Hydrogen in a spherical cavity: local-energy bounds

In atomic units, H = −½∇² − 1/r acts in the 3D continuum region r < 8, with ψ = 0 at r = 8. Bound E, the second level with ℓ = 1, from both sides. Levels are counted within that sector.

Bounds, including intermediate ones, are rounded outwards (lower ones down, upper ones up). Gaps and shortfalls come from the printed numbers.

Removing the wall at r = 8 lowers every level, to the Coulomb level n = 1 + 2 = 3, so E ≥ −1²/(2·3²) ≥ −0.05556. A share 0.52 of the kinetic energy holds −1/r above its level n = 2, −0.125/0.52. The other 0.48 sees the empty cavity, whose second level exceeds 0.4662, so E ≥ 0.48·0.4662 − 0.125/0.52 ≥ −0.01661. The tangent 1/r ≤ 1/r² + 1/4 turns the empty cavity's Bessel order 3/2 into 1/2. That function's second positive zero exceeds 6.283, so E ≥ 6.283²/128 − 1/4 ≥ 0.05840.

Put r = 8x and write the radial function as r f(x). On 0 < x < 1,
  Hf = [−x f″ − 4f′ − 16f]/(128x).
The boundary condition is f(1) = 0. Any such f with one simple node and a bounded local energy e = Hf/f is the second eigenfunction of H − e, with eigenvalue 0, so E lies between the extremes of e. The node is put at x = 1/2. For e to stay finite, f needs f′(0) = −4f(0) (the cusp), f″(1) = −4f′(1) and f″(1/2) = −8f′(1/2).

Degree 5 allows:
  f = (1 − x)(1 − 2x)(9 − 9x − 2x² + 3x³) = 9 − 36x + 43x² − 9x³ − 13x⁴ + 6x⁵,
  f′ = −36 + 86x − 27x² − 52x³ + 30x⁴,
  f″ = 86 − 54x − 156x² + 120x³,
  128x·Hf = 146x − 526x² + 508x³ − 32x⁴ − 96x⁵,
  e = (73 − 44x − 24x²)/(576 − 576x − 128x² + 192x³).
Expand both polynomials in x^j(1 − x)^(3 − j):
j | numerator | denominator | ratio
0 | 73 | 576 | 0.127
1 | 175 | 1152 | 0.152
2 | 107 | 448 | 0.239
3 | 5 | 64 | 0.078
The denominators are positive, so f has no other zero and e is a weighted mean of the ratios. Rows 3 and 2 prove 0.078 ≤ E ≤ 0.239. Subdivision sharpens that to 0.078 ≤ E ≤ 0.174, with e least at x = 1.

Degree 6 allows:
  f = (1 − x)(1 − 2x)(26 − 26x − 9x² + 16x³ − 4x⁴) = 26 − 104x + 121x² − 9x³ − 70x⁴ + 44x⁵ − 8x⁶,
  f′ = −104 + 242x − 27x² − 280x³ + 220x⁴ − 48x⁵,
  f″ = 242 − 54x − 840x² + 880x³ − 240x⁴,
  128x·Hf = 454x − 1774x² + 2104x³ − 640x⁴ − 272x⁵ + 128x⁶,
  e = (227 − 206x − 20x² + 32x³)/(1664 − 1664x − 576x² + 1024x³ − 256x⁴).
Expand both polynomials in x^j(1 − x)^(4 − j):
j | numerator | denominator | ratio
0 | 227 | 1664 | 0.1364
1 | 702 | 4992 | 0.1406
2 | 724 | 4416 | 0.1639
3 | 282 | 1536 | 0.1836
4 | 33 | 192 | 0.1719
Rows 0 and 3 prove 0.1364 ≤ E ≤ 0.1836.

The next level in the sector is Δ ≈ 0.426 higher. Polynomials that share a numerical solution's node, near x = 0.4916, are fitted to flatten e about its energy. Checked exactly, they give:
degree | lower | upper | gap/Δ | seconds
7 | 0.1555 | 0.1590 | 0.0082 | 0.009
9 | 0.157349 | 0.157390 | 9.6e-5 | 0.01
11 | 0.15736805 | 0.15736835 | 7.0e-7 | 0.02

At E ≈ 0.15737 the eigenfunction's series begins 1 − 4x + 4.39x² + 0.578x³ − 3.49x⁴ + 1.10x⁵, and f/26 begins 1 − 4x + 4.65x² − 0.346x³ − 2.69x⁴ + 1.69x⁵. The printed f of degree 6 has ⟨r⟩ ≈ 4.307, against 4.334 for the eigenfunction (both uncertified). Its bounds are 0.11 Δ apart, while its mean energy is only 2.2e-4 Δ below E (from unrounded values). With the node held at 1/2, the fit of degree 11 gives only 0.140 ≤ E ≤ 0.171, a gap of 0.073 Δ. The comparison bounds fall short of the best upper bound by 0.50 Δ (free atom), 0.41 Δ (shared kinetic energy) and 0.23 Δ (inverse-square tangent).

Local-energy bounds on the lowest level at four values of ℓ:
ℓ | lower | upper
0 | −0.49998 | −0.49997
1 | −0.10446 | −0.10445
2 | 0.04605 | 0.04606
3 | 0.18782 | 0.18783
So E lies above the lowest levels of ℓ = 0, 1 and 2, and below every level of ℓ = 3.